Density-matrix bounds for acetaldehyde oxide (CH₃CHOO) as it twists about C2–O1, (8e, 7o)

The model geometry is Cs, with these bond lengths in Å: C1–C2 1.47; C2–O1 1.26; O1–O2 1.32; C1–H1, C1–H2 1.10; C1–H3 1.09; C2–H4 1.09. Angles: O1–C2–C1 120°, O2–O1–C2 118°, H4–C2–C1 126°, H3–C1–C2 112°, H1–C1–C2 109°. Dihedrals: H1–C1–C2–O1 57°, O2–O1–C2–C1 0°, O1–C2–C1–H3 180°, H4–C2–C1–H3 0°. From there the two halves turn rigidly about C2–O1, until the dihedral C1–C2–O1–O2 is θ = 0°, 30°, 60°, 90°, 120°, 150° and 180°. At each point H is the Coulomb Hamiltonian of 8 electrons in the 7 natural orbitals of a singlet CASSCF/6-31G solution, with 12 inner orbitals kept full. This finite model is defined by its integrals in double precision, and its lower bounds say nothing about the continuum.

Orbitals at 0° (main atomic weights):
1: σ(C2–O1); O1 2p 61%, C2 2p 24%
2: π(O1–O2); O1 2p 50%, O2 2p 48%
3: σ(O1–O2); O1 2p 50%, O2 2p 40%
4: mixed; C2 2p 41%, O2 2p 36%
5: π*(C2–O1, O1–O2); C2 2p 53%, O1 2p 28%
6: σ*(O1–O2); O2 2p 54%, O1 2p 26%
7: σ*(C2–O1); C2 2p 35%, O1 2p 23%, C2 2s 20%, non-valence 10%

E(θ) is H's lowest singlet eigenvalue, in millihartree (mEh) from −227.491 hartree. The correlation energy will mean its depth below the restricted Hartree–Fock solution of H that is reached from Φ, the closed-shell determinant of these orbitals with most weight in that state. How do the lower bounds hold up along this path, and do MP2 or coupled cluster fall below them?

Energy bounds are rounded outwards (lower ones down, upper ones up), and MP2, CCSD and CCSD(T) energies towards E. The bounds' gaps, and the percentages that follow, come from the printed numbers.

⟨H⟩ is linear in the one- and two-electron density matrices (the moments), so its minimum under conditions that every state obeys is a lower bound, here certified in interval arithmetic. The minimizing moments are called the optimum. With annihilators a, occupations n = a†a and their total N, ⟨B†B⟩ ≥ 0 for any linear combination B of monomials aa (D), a†a† (Q) or a†a (G). For aaa (T1) or a†aa (T2), the three-electron terms cancel in ⟨B†B + BB†⟩ ≥ 0. The moments are spin-invariant, and obey the sum rules ⟨X(N − 8)⟩ = ⟨XS_z⟩ = 0 for X = 1 or a†a.

Full CI gives the trial state Ψ, which is numerically exact, so the gaps below are the lower bounds' own slack.
θ | natural occupations | weight of Φ | correlation energy | E ≤
0° | 1.98 1.97 1.95 1.89 0.14 0.05 0.02 | 0.90 | 146 | −152.335
30° | 1.98 1.97 1.95 1.87 0.16 0.05 0.02 | 0.89 | 147 | −137.495
60° | 1.98 1.97 1.95 1.74 0.29 0.05 0.02 | 0.83 | 154 | −101.528
90° | 1.98 1.98 1.95 1.09 0.93 0.05 0.02 | 0.51 | 189 | −75.823
120° | 1.98 1.97 1.95 1.75 0.28 0.05 0.02 | 0.83 | 154 | −104.155
150° | 1.98 1.97 1.95 1.86 0.17 0.05 0.02 | 0.88 | 147 | −135.199
180° | 1.98 1.97 1.95 1.88 0.15 0.05 0.02 | 0.89 | 145 | −146.791

Lower bounds, with each gap as a share of the correlation energy:
θ | DQ | DQG | DQG+T1 | DQG+T1+T2
0° | −719 (388%) | −164.71 (8.5%) | −157.72 (3.7%) | −153.621 (0.88%)
30° | −707 (387%) | −150.40 (8.8%) | −143.11 (3.8%) | −138.823 (0.90%)
60° | −680 (376%) | −115.68 (9.2%) | −107.80 (4.1%) | −102.943 (0.92%)
90° | −661 (310%) | −90.12 (7.6%) | −81.39 (2.9%) | −76.900 (0.57%)
120° | −683 (376%) | −118.20 (9.1%) | −110.35 (4.0%) | −105.547 (0.90%)
150° | −706 (388%) | −148.29 (8.9%) | −140.88 (3.9%) | −136.546 (0.92%)
180° | −715 (392%) | −159.38 (8.7%) | −152.25 (3.8%) | −148.092 (0.90%)
mean seconds | 0.4 | 0.8 | 1.5 | 13

Next is the DQG optimum, uncertified. An eigenvalue is the least value of a condition's mean square over B with coefficients of norm 1 (– if above −10⁻⁵).
θ | DQG gap | largest difference from Ψ's occupations | T1 eigenvalue | T2 eigenvalue | gap closed by T1
0° | 12.375 | 0.016 | −0.0063 | −0.013 | 56%
30° | 12.905 | 0.017 | −0.0074 | −0.014 | 56%
60° | 14.152 | 0.016 | −0.0085 | −0.014 | 56%
90° | 14.297 | 0.012 | −0.015 | −0.021 | 61%
120° | 14.045 | 0.015 | −0.0085 | −0.014 | 56%
150° | 13.091 | 0.017 | −0.0076 | −0.015 | 57%
180° | 12.589 | 0.017 | −0.0064 | −0.014 | 57%

At 0°, Ψ has the leading weights |2222000⟩ 0.896, |2220200⟩ 0.049, |2112110⟩ 0.016 (digits are occupations of that point's natural orbitals, in order). The DQG optimum violates T2, for example on orbitals 3 [σ(O1–O2)], 5 [π*(C2–O1, O1–O2)] and 6 [σ*(O1–O2)]. For B = a†₅↓a₆↑a₃↑ (braces are anticommutators), {B†, B} = n₃↑(1−n₅↓)n₆↑ + (1−n₃↑)n₅↓(1−n₆↑) = n₅↓ − n₃↑n₅↓ + n₃↑n₆↑ − n₅↓n₆↑ has the mean 0.002 in Ψ, but −0.004 in that optimum. Alone, this inequality gives E ≥ −164.53, closing 1.5% of the gap.

That optimum also violates T1, for example on orbitals 2 [π(O1–O2)], 4 [mixed] and 5 [π*(C2–O1, O1–O2)]. Take B₁ = a₄↓a₄↑a₂↑ and B₂ = a₅↓a₅↑a₂↑.
rounded mean of | Ψ | DQG
{B₁†, B₁} = n₂↑n₄↑n₄↓ + (1−n₂↑)(1−n₄↑)(1−n₄↓) = 1 − n₂↑ − n₄↑ − n₄↓ + n₂↑n₄↑ + n₂↑n₄↓ + n₄↑n₄↓ | 0.9247 | 0.9205
{B₂†, B₂} = n₂↑n₅↑n₅↓ + (1−n₂↑)(1−n₅↑)(1−n₅↓) | 0.0522 | 0.0526
{B₁†, B₂} = [n₂↑ + (1−n₂↑)]a†₄↑a†₄↓a₅↓a₅↑ = a†₄↑a†₄↓a₅↓a₅↑ | −0.2131 | −0.2265
In the last column the cross term's size exceeds the Cauchy–Schwarz limit √(0.9205×0.0526) = 0.2200. For B = B₁ + 4B₂, ⟨B†B + BB†⟩ = 0.9205 + 16×0.0526 − 8×0.2265 = −0.0499, against 0.0551 in Ψ. Alone, this 2×2 block gives E ≥ −164.66, closing 0.4% of the gap.

At 90°, where the DQG gap is largest in mEh, Ψ has the leading weights |2222000⟩ 0.508, |2220200⟩ 0.430, |2221100⟩ 0.015. The DQG optimum violates T1, for example on orbitals 3 [σ(O1–O2)], 4, 5 [π*(O1–O2)] and 6 [σ*(O1–O2)]. Take B₁ = a₆↑a₅↓a₃↑ and B₂ = a₆↑a₄↓a₃↑.
rounded mean of | Ψ | DQG
{B₁†, B₁} = n₃↑n₅↓n₆↑ + (1−n₃↑)(1−n₅↓)(1−n₆↑) = 1 − n₃↑ − n₅↓ − n₆↑ + n₃↑n₅↓ + n₃↑n₆↑ + n₅↓n₆↑ | 0.0018 | 0.0029
{B₂†, B₂} = n₃↑n₄↓n₆↑ + (1−n₃↑)(1−n₄↓)(1−n₆↑) | 0.0019 | 0.0005
{B₁†, B₂} = [n₃↑n₆↑ − (1−n₃↑)(1−n₆↑)]a†₅↓a₄↓ = −(1 − n₃↑ − n₆↑)a†₅↓a₄↓ | −0.0007 | 0.0040
In the last column the cross term's size exceeds the Cauchy–Schwarz limit √(0.0029×0.0005) = 0.0012. For B = B₁ − B₂, ⟨B†B + BB†⟩ = 0.0029 + 0.0005 − 2×0.0040 = −0.0046, against 0.0051 in Ψ. Alone, this 2×2 block gives E ≥ −90.00, closing 0.8% of the gap.

That optimum also violates T2, for example on orbitals 4, 5 [π*(O1–O2)]. Take B₁ = a†₅↓a₅↑a₄↑ and B₂ = a†₄↓a₅↑a₄↑.
rounded mean of | Ψ | DQG
{B₁†, B₁} = n₄↑n₅↑(1−n₅↓) + (1−n₄↑)(1−n₅↑)n₅↓ = n₅↓ + n₄↑n₅↑ − n₄↑n₅↓ − n₅↑n₅↓ | 0.0070 | 0.0042
{B₂†, B₂} = n₄↑(1−n₄↓)n₅↑ + (1−n₄↑)n₄↓(1−n₅↑) | 0.0054 | 0.0020
{B₁†, B₂} = −[n₄↑n₅↑ − (1−n₄↑)(1−n₅↑)]a†₄↓a₅↓ = (1 − n₄↑ − n₅↑)a†₄↓a₅↓ | 0.0039 | 0.0055
In the last column the cross term's size exceeds the Cauchy–Schwarz limit √(0.0042×0.0020) = 0.0029. For B = B₁ − B₂, ⟨B†B + BB†⟩ = 0.0042 + 0.0020 − 2×0.0055 = −0.0048, against 0.0046 in Ψ. Alone, this 2×2 block gives E ≥ −90.06, closing 0.4% of the gap.

At 180°, Ψ has the leading weights |2222000⟩ 0.893, |2220200⟩ 0.052, |2112110⟩ 0.016. The DQG optimum violates T2, for example on orbitals 3 [σ(O1–O2)], 5 [π*(C2–O1, O1–O2)] and 6 [σ*(O1–O2)]. For B = a†₅↓a₆↑a₃↑, {B†, B} = n₃↑(1−n₅↓)n₆↑ + (1−n₃↑)n₅↓(1−n₆↑) = n₅↓ − n₃↑n₅↓ + n₃↑n₆↑ − n₅↓n₆↑ has the mean 0.002 in Ψ, but −0.004 in that optimum. Alone, this inequality, the better of two tried, gives E ≥ −159.18, closing 1.6% of the gap.

MP2, CCSD (iterated from the CISD amplitudes) and CCSD(T) are floating-point values for the same H, on the restricted Hartree–Fock solution that Φ relaxes to. A value below a lower bound is marked with the first rung that shows it. Unmarked values lie above E.
θ | HOMO–LUMO gap (hartree) | MP2 | CCSD | CCSD(T)
0° | 0.50 | −124.7 | −146.5 | −150.81
30° | 0.48 | −106.8 | −131.0 | −135.84
60° | 0.42 | −55.2 | −91.5 | −99.84
90° | 0.31 | 35.5 | −56.9 | −184.9 < DQG
120° | 0.42 | −58.7 | −94.3 | −102.51
150° | 0.47 | −103.5 | −128.4 | −133.45
180° | 0.49 | −118.2 | −140.8 | −145.14
CCSD(T) is below this H's exact energy at 90°, by at least −76.900 − (−184.9) = 108 mEh (57% of the correlation energy).

One point's lower bound and another's upper bound enclose E(90°) − E(0°), which the trial energies put at 76.512.
conditions | at least | at most | width over that
DQG | −90.12 − (−152.335) = 62.215 | −75.823 − (−164.71) = 88.887 | 35%
DQG+T1 | −81.39 − (−152.335) = 70.945 | −75.823 − (−157.72) = 81.897 | 14%
DQG+T1+T2 | −76.900 − (−152.335) = 75.435 | −75.823 − (−153.621) = 77.798 | 3.1%
DQG+T1 proves that 0° is the lowest of these points in this orbital space, whereas DQG cannot rule out 180°.